Slowest relaxation of a stirred mixture of 4 species

N particles react by
A + B ⇌ 2B, k = 6 forward, 3 back
A + C ⇌ A + D, k = 2 forward, 2 back
A + D ⇌ B + C, k = 6 forward, 3 back
A + D ⇌ B + D, k = 4 forward, 2 back
2C ⇌ 2D, k = 2 forward, 2 back
at rates k·nn′/N, or k·n(n − 1)/N for like reactants. Bound the master equation's least nonzero decay rate Δ, over all compositions, as N → ∞.

All bounds are rounded outwards (lower ones down, upper ones up). The percentage width comes from the printed bounds.

Write dp/dt = −Hp/N. Detailed balance holds at A:B:C:D = 1:2:2:2, so H is similar to a sum of positive terms hᵢⱼ, one for each pair of particles. It conserves n(C) + n(D). Two particles: H = [[6,−6], [−6,6]] on AB,BB; H = [[2,−2,0,0], [−2,12,−3,−2], [0,−6,3,0], [0,−4,0,2]] on AC,AD,BC,BD; H = [[4,−4], [−4,4]] on CC,DD; and H = 0 on any other pair. So a pair term has norm at most 14.521.

Upper bounds. The fractions obey a′ = −6ab − 10ad + 3b² + 3bc + 2bd, b′ = 6ab + 10ad − 3b² − 3bc − 2bd, c′ = −2ac + 8ad − 3bc − 4c² + 4d², d′ = 2ac − 8ad + 3bc + 4c² − 4d². Near an equilibrium, linear observables are eigenfunctions up to an error of order 1/√N, so each nonzero eigenvalue x of the linearized dynamics is at least Δ. Among the species present, its matrix is minus the Jacobian. For absent species it is instead minus the rate matrix of one such particle in that background, which counts as lost when a reaction leaves two of them. A search for equilibria with low x gave these examples. By composition A:B:C:D,
1:0:0:0 has [[0,0,0,0], [0,6,0,0], [0,0,2,−2], [0,0,−2,12]], x(x − 6)(x² − 14x + 20) = 0, so Δ ≤ 7 − √29 ≤ 1.61484.
1:2:0:0 has [[12,−6,0,0], [−12,6,0,0], [0,0,8,−8], [0,0,−8,8]]/3, x²(3x − 16)(x − 6) = 0, so Δ ≤ 16/3.
0:0:1:1 has [[10,−5,0,0], [−10,5,0,0], [0,0,8,−8], [0,0,−8,8]]/2, x²(2x − 15)(x − 8) = 0, so Δ ≤ 15/2.
2:4:1:1 has [[34,−17,−12,12], [−34,17,12,−12], [−6,3,24,−24], [6,−3,−24,24]]/8, x²(8x² − 99x + 279) = 0, so Δ ≤ (99 − 3√97)/16 ≤ 4.341.
1:2:2:2 has [[32,−16,−6,6], [−32,16,6,−6], [−12,6,24,−24], [12,−6,−24,24]]/7, x²(49x² − 672x + 2088) = 0, so Δ ≤ (48 − 6√6)/7 ≤ 4.758.
1:2:4:4 has [[52,−26,−6,6], [−52,26,6,−6], [−24,12,40,−40], [24,−12,−40,40]]/11, x²(11x² − 158x + 528) = 0, so Δ ≤ (79 − √433)/11 ≤ 5.291.

Lower bounds. H² sums products of pair terms that coincide (≥ 0), share one particle (T) or are disjoint (R ≥ 0). If T + tR ≥ κH for n particles and some fixed t, averaging over the n-subsets of N particles gives T + tR(n − 3)/(N − 3) ≥ κH(N − 2)/(n − 2). For large N the left side is at most H², so Δ ≥ κ/(n − 2). For n = 3, κ is the least generalized eigenvalue away from the zero mode. On the classes of connected states on which H acts, leaving out repeated spectra:
AAB,ABB,BBB: H = [[12,−6,0], [−12,18,−18], [0,−12,18]], T = [[72,−108,108], [−216,396,−432], [144,−288,324]], κ² − 24κ + 36 = 0, κ = 12 − 6√3
AAC,AAD,ABC,ABD,BBC,BBD: H = [[4,−4,0,0,0,0], [−4,24,−3,−2,0,0], [0,−12,11,−2,−6,0], [0,−8,−2,20,−6,−10], [0,0,−6,−6,12,0], [0,0,0,−10,0,10]], T = [[16,−56,6,4,0,0], [−56,296,−56,−54,30,20], [24,−224,90,14,−66,12], [16,−216,14,298,−90,−172], [0,120,−66,−90,90,36], [0,80,12,−172,36,104]], 155κ⁵ − 5507κ⁴ + 62184κ³ − 238084κ² + 166400κ + 52800 = 0, κ = −0.2340
ACC,ACD,ADD,BCC,BCD,BDD: H = [[8,−2,−4,0,0,0], [−4,14,−4,−6,−2,0], [−4,−2,28,0,−3,−4], [0,−6,0,10,0,−4], [0,−4,−12,0,5,0], [0,0,−8,−4,0,8]], T = [[40,−8,−104,0,12,16], [−16,74,−72,−54,−4,32], [−104,−36,496,28,−50,−88], [0,−54,56,66,0,−40], [48,−8,−200,0,30,24], [32,32,−176,−40,12,56]], 138κ⁵ − 4424κ⁴ + 42607κ³ − 163010κ² + 262904κ − 146080 = 0, κ = 1.221
CCC,CDD: H = [[12,−4], [−12,4]], T = [[96,−32], [−96,32]], κ = 8
That proves nothing.
For n = 4, t = 1, κ is the least generalized eigenvalue away from the zero mode. On the classes of connected states on which H acts:
AAAB,AABB,ABBB,BBBB: H = [[18,−6,0,0], [−18,30,−18,0], [0,−24,36,−36], [0,0,−18,36]], T + R = [[216,−216,108,0], [−648,1080,−972,648], [432,−1296,1944,−2160], [0,432,−1080,1512]], (κ − 24)(κ² − 60κ + 216) = 0, κ = 30 − 6√19
the 8 states connected to AAAC: κ = 1.3718
the 9 states connected to AACC: κ = 3.3938
the 8 states connected to ACCC: κ = 4.8061
CCCC,CCDD,DDDD: H = [[24,−4,0], [−24,8,−24], [0,−4,24]], T + R = [[480,−96,96], [−576,192,−576], [96,−96,480]], (κ − 16)(κ − 24) = 0, κ = 16
CCCD,CDDD: H = [[12,−12], [−12,12]], T + R = [[192,−192], [−192,192]], κ = 16
So Δ ≥ 0.685.

Lower bounds on Δ as n grows. Knabe's version uses only the n-particle gap ε and the pair term's norm, and the other columns are κ/(n − 2):
n | largest matrix | gap ε of H ≥ | Knabe (ε − 14.521)/(n − 2) | t = 0 | t = 1 | t = 100 | seconds
3 | 6 | 3.384 | none | fails (≈ −0.23) | fails (≈ −0.23) | fails (≈ −0.23) | 0.02
4 | 9 | 4.794 | none | 0.499 | 0.685 | 1.31 | 0.05
5 | 12 | 6.3 | none | 0.766 | 1.03 | 1.549 | 0.06
7 | 20 | 9.477 | none | 1.00 | 1.35 | 1.6065 | 0.09
10 | 36 | 14.34 | none | 1.19 | 1.49 | 1.6123 | 0.1
15 | 72 | 22.44 | 0.609 | 1.36 | 1.549 | 1.6134 | 0.3
25 | 182 | 38.6 | 1.04 | 1.49 | 1.580 | 1.61408 | 2

So 1.61408 ≤ Δ ≤ 1.61484, a width of 0.047% of the upper bound. A worst state (uncertified) at n = 25, t = 100 has mean composition 96:≈0:4:<1%, against 100:0:0:0% for the best equilibrium above.